Three polarized electrons on a sphere around a monopole

Three polarized electrons move on a continuous sphere of radius R = 0.5 bohr, pierced evenly by eight flux quanta (all Landau levels, no Zeeman term). In units of R and ħ²/mR², and with kinetic momenta π, H = Σ½πᵢ² + ΣV over three pairs, with V = 0.5/r along the chord r. E is the lowest level with L = 1.

Bounds are rounded outwards (lower ones down, upper ones up). Gaps come from the printed numbers.

Shells l = 4, 5, 6, 7, … have energies 2, 7, 13, 20, … This symmetry first occurs in the configuration (4)³, and has 1, 1, 2, 2, 3, 1, 2, … multiplets at kinetic energies 6, 11, 16, 17, 22, 24, 27, … So r ≤ 2 gives E ≥ 6 + 3 × 0.25 = 6.75.

In Legendre polynomials 1/r = ΣPₖ and r = 4/3 − (4/5)P₁ − (4/21)P₂ − (4/45)P₃ − (4/77)P₄ − … By exchange symmetry and angular momentum J, that state and the first of some other symmetries have these numbers of pairs.
pair | J | ⟨1/r⟩ = ⟨P₀⟩ + ⟨P₁⟩ + … | ⟨r⟩ | L = 1 | L = 4 | L = 5 | L = 6
(4)², antisymmetric | 1 | 1 − 19/25 + 119/275 − 49/275 + 7/143 + … = 228/425 | 3024/1615 | 0 | 11/30 | 13/15 | 0
(4)², antisymmetric | 3 | 1 − 14/25 + 334/3025 + 191/3025 − 73/1573 + … ≈ 0.57654 | 1.7568 | 14/9 | 686/495 | 14/55 | 4/11
(4)², antisymmetric | 5 | 1 − 1/5 − 133/605 + 49/605 + 581/20449 + … ≈ 0.67882 | 1.5269 | 13/9 | 5/18 | 10/13 | 25/13
(4)², antisymmetric | 7 | 1 + 8/25 − 392/3025 − 392/3025 − 784/20449 + … ≈ 1.0171 | 1.1157 | 0 | 32/33 | 476/429 | 102/143
For L = 1, first order is 6 + 0.5 × (0.8968 + 0.9805), so E ≤ 6.939. Bazley's V ≥ Π(ΠV⁻¹Π)⁻¹Π, with Π projecting on this configuration, puts 1/⟨r⟩ for ⟨1/r⟩, giving 6 + 0.5 × (0.8854 + 0.9460) ≈ 6.916. The untouched levels start at 11, so E ≥ 6.915.

Projecting V + c on all products under a kinetic cut leaves the others above cut − 3c. For example 1/(V + 14.6) ≈ 0.0663 − 0.00197P₁ − 0.00181P₂ − 0.00169P₃ − … Against Rayleigh–Ritz there, relative to the Coulomb shift 0.938:
cut | multiplets | c | lower | upper | gap | time
17 | 4 | 3.3 | 6.93796 | 6.93827 | 0.033% | 50 ms
27 | 10 | 6.6 | 6.938141 | 6.938199 | 0.0062% | 0.27 s
37 | 23 | 10 | 6.938175 | 6.938187 | 0.0013% | 0.51 s
51 | 47 | 14.6 | 6.938181 | 6.938185 | 0.00043% | 1.8 s
At the last cut c = 0 would give 6.938134. Altogether 6.938181 ≤ E ≤ 6.938185. In the trial state's main configurations, the projected (and trial) state has weight 1.000 (1.000) in (4)³, and its pairs average P₁ ≈ −0.388 (−0.388), P₂ ≈ −0.050 (−0.050) and P₃ ≈ 0.074 (0.074).

The same method encloses those other symmetries' lowest levels.
symmetry | first in | first order | lowest level | against E
L = 4 | (4)³ | 6 + 0.5 × (0.1967 + 0.7990 + 0.1886 + 0.9863) ≈ 7.085 | [7.07915, 7.07961] | 0.140965 to 0.141429 above
L = 5 | (4)³ | 6 + 0.5 × (0.4649 + 0.1468 + 0.5222 + 1.1285) ≈ 7.131 | [7.12464, 7.12509] | 0.186455 to 0.186909 above
L = 6 | (4)³ | 6 + 0.5 × (0.2097 + 1.3054 + 0.7255) ≈ 7.120 | [7.11395, 7.11424] | 0.175765 to 0.176059 above